Weighted clusters for the spin-3/2 Heisenberg model on a modulated hyperoctagon lattice, J = (0.3, 1)

Spins 3/2 sit on an infinite hyperoctagon lattice with a periodic pattern of couplings. Its 3D cell has four sites (A1 to A4), and A3(0,0,1) is A3 shifted by (0,0,1) cells. Each cell's six bonds form two symmetry classes:
class 1, J₁ = 0.3: A1–A2, A3–A4 (making dimers)
class 2, J₂ = 1: A1–A3(0,0,1), A1–A4(0,1,1), A2–A3, A2–A4(−1,0,0) (making chains)
H = Σ J Sᵢ·Sⱼ counts each bond once, with ħ = 1. Bound the ground-state energy per site, e.

Bounds are rounded outwards (lower ones down, upper ones up). Gaps and percentages come from the printed numbers.

Let c₁, c₂ be the means of ⟨S·S⟩ over each class. Then e = 0.15 c₁ + c₂. Adding angular momenta shows 2c₂ ≥ −6 on a two-arm star (A1, A3(0,0,1), A4(0,1,1)) and c₁ + 2c₂ ≥ −33/4 on a three-arm star (A1, A2, A3(0,0,1), A4(0,1,1)). Multiplying by 0.35 and 0.15 and summing gives e ≥ −3.3375.

Any state bounds e from above. These repeat a unit along the given cell vectors, perhaps with commuting or disjoint gates on top, so that interval arithmetic can evaluate them on the infinite lattice.
optimized unit | repeated by | e ≤
eight unentangled spins | (1,1,0) (1,0,1) (0,1,1) | −2.5875 + 10⁻⁶
eight spins with 12 commuting gates exp(−iθSᶻSᶻ), one a bond, in local axes | (1,1,0) (1,0,1) (0,1,1) | −2.9534
two 8-site clusters | (2,2,0) (1,0,1) (0,1,1) | −2.9571
two 8-site clusters joined by two 2-site gates | (2,2,0) (1,0,1) (0,1,1) | −3.0163

For Anderson's cluster bound, spread one cell's total couplings, 0.6 for c₁ and 4 for c₂, over the matching terms in a cluster, to make an operator W. Averaged over its symmetry copies, ⟨W⟩ = 4e in the ground state, so e ≥ λ/4 for its lowest eigenvalue λ. The weights can be tuned, and other terms added with weights that cancel over equivalent places, since neither changes that average. These are four of 14 clusters tried with tuned weights, each the best trade-off of bound and simplicity in its size range, except III, picked as a weaker contrast:
I, A1 with its three neighbours: A1, A2, A3(0,0,1), A4(0,1,1)
II, A1 with its three neighbours and two further sites: A1, A2, A3(0,0,1), A4(0,1,1), A2(0,0,1), A2(1,1,1)
III, a class-1 bond with its four neighbours: A1, A2, A3, A3(0,0,1), A4(−1,0,0), A4(0,1,1)
IV, A1 with its three neighbours and four further sites: A1, A2, A3(0,0,1), A4(0,1,1), A2(0,0,1), A2(1,1,1), A3, A4(−1,0,0)

The table has certified lower bounds on e, with the number of free weights in brackets. The gap is from a row's best bound to the best trial state's energy, relative to that energy's magnitude, 3.0163.
cluster | sites | bonds by class | equal weights | tuned weights | added pair terms | added four-site terms | gap | seconds
I | 4 | 1+2 | −3.2607 | none free | none free | none free | 8.1% | <0.1
II | 6 | 1+4 | −3.3348 | −3.2270 (1) | −3.2270 (4) | none free | 7.0% | 0.2
III | 6 | 1+4 | −3.2607 | none free | none free | none free | 8.1% | <0.1
IV | 8 | 1+6 | −3.2150 | −3.1636 (2) | −3.1475 (10) | not run | 4.3% | 12
On IV, tuned weights close 26% of the gap from −3.2150 and added pair terms 8.1%.

Number the sites of IV from 1 to 8. Each row's terms share its weight evenly.
for | terms | equal weight | mean in a ground state of that W | tuned weight
c₁ | 1–2 | 0.6 | −2.294 | 0.6
c₂ | 1–3, 1–4 | 4/3 | −2.576 | 2.3
c₂ | 2–7, 2–8 | 4/3 | −2.849 | 0.9
c₂ | 3–5, 4–6 | 4/3 | −3.188 | 0.8
Equal weights let c₂ be −3.188 on 3–5 but −2.576 on the equivalent 1–3. Tuning gives these two terms the weights 0.40 and 1.2, and both means become −2.841 in a mixture of the tuned W's lowest states. For total Sᶻ = 1, 2, 3, 4, 5, W's lowest levels are −12.6544, −12.6544, −12.6544, −11.8730, −10.8857, and no other sector goes below the least of them. With these rounded weights, interval Cholesky factorization proves W ≥ −12.6544, so e ≥ −3.1636.

That optimum still tells apart operators that the lattice makes equivalent. Added terms equalize the set below, the best of up to four tried, using two of the eight further free weights.
added terms | mean beforehand | weight
S·S on 1–5, 1–6 | 2.060 | −1.12
S·S on 3–4 | 2.113 | 0.83
S·S on 7–8 | 2.250 | 0.29
The four earlier weights are now 0.6, 2.67, 1.12, 0.21. With this rounding, W ≥ −12.5950, so e ≥ −3.1488, a gain of 0.0148. The table's −3.1475 comes from a separate certificate, with all ten free weights tuned to seven decimals.

The best lower bound is the table's entry for IV with added pair terms, whose certificate isn't printed. So −3.1475 ≤ e ≤ −3.0163, which is 0.4288 to 0.5600 below the unentangled state's −2.5875. Quantum Monte Carlo on 864 sites at temperature 1/20 gives an uncertified −3.0470 ± 0.0007, 77% of the way from the lower bound to the upper.
uncertified mean | optimum of cluster IV | best trial state | difference × coefficient in e
c₁ | −2.0471 | −1.6709 | 0.0564
c₂ | −2.8404 | −2.7657 | 0.0747
The last column adds up to 0.1311, which differs from cluster IV's gap of 0.1312 owing to rounding.

Retuning cluster II, without added terms, at other values of J₁ gives these bounds, beside its uncertified means:
J₁ | e ≥ | c₁ | c₂
−0.3 | −3.1532 | 1.96 | −2.86
−0.1 | −2.9709 | 1.62 | −2.89
0.1 | −3.0030 | −2.14 | −2.90
0.5 | −3.4681 | −2.48 | −2.85
0.7 | −3.7228 | −2.61 | −2.81
1.1 | −4.2639 | −2.80 | −2.72
Used as a trial state at another J₁, the original ground state has energy e + (0.5 c₁)(J₁ − 0.3), which can't be below that row's bound. Since e ≤ −3.0163, J₁ = 1.1 gives c₁ ≥ (−4.2639 + 3.0163)/0.4 ≥ −3.119 and J₁ = −0.1 gives c₁ ≤ (−2.9709 + 3.0163)/(−0.2) ≤ −0.227.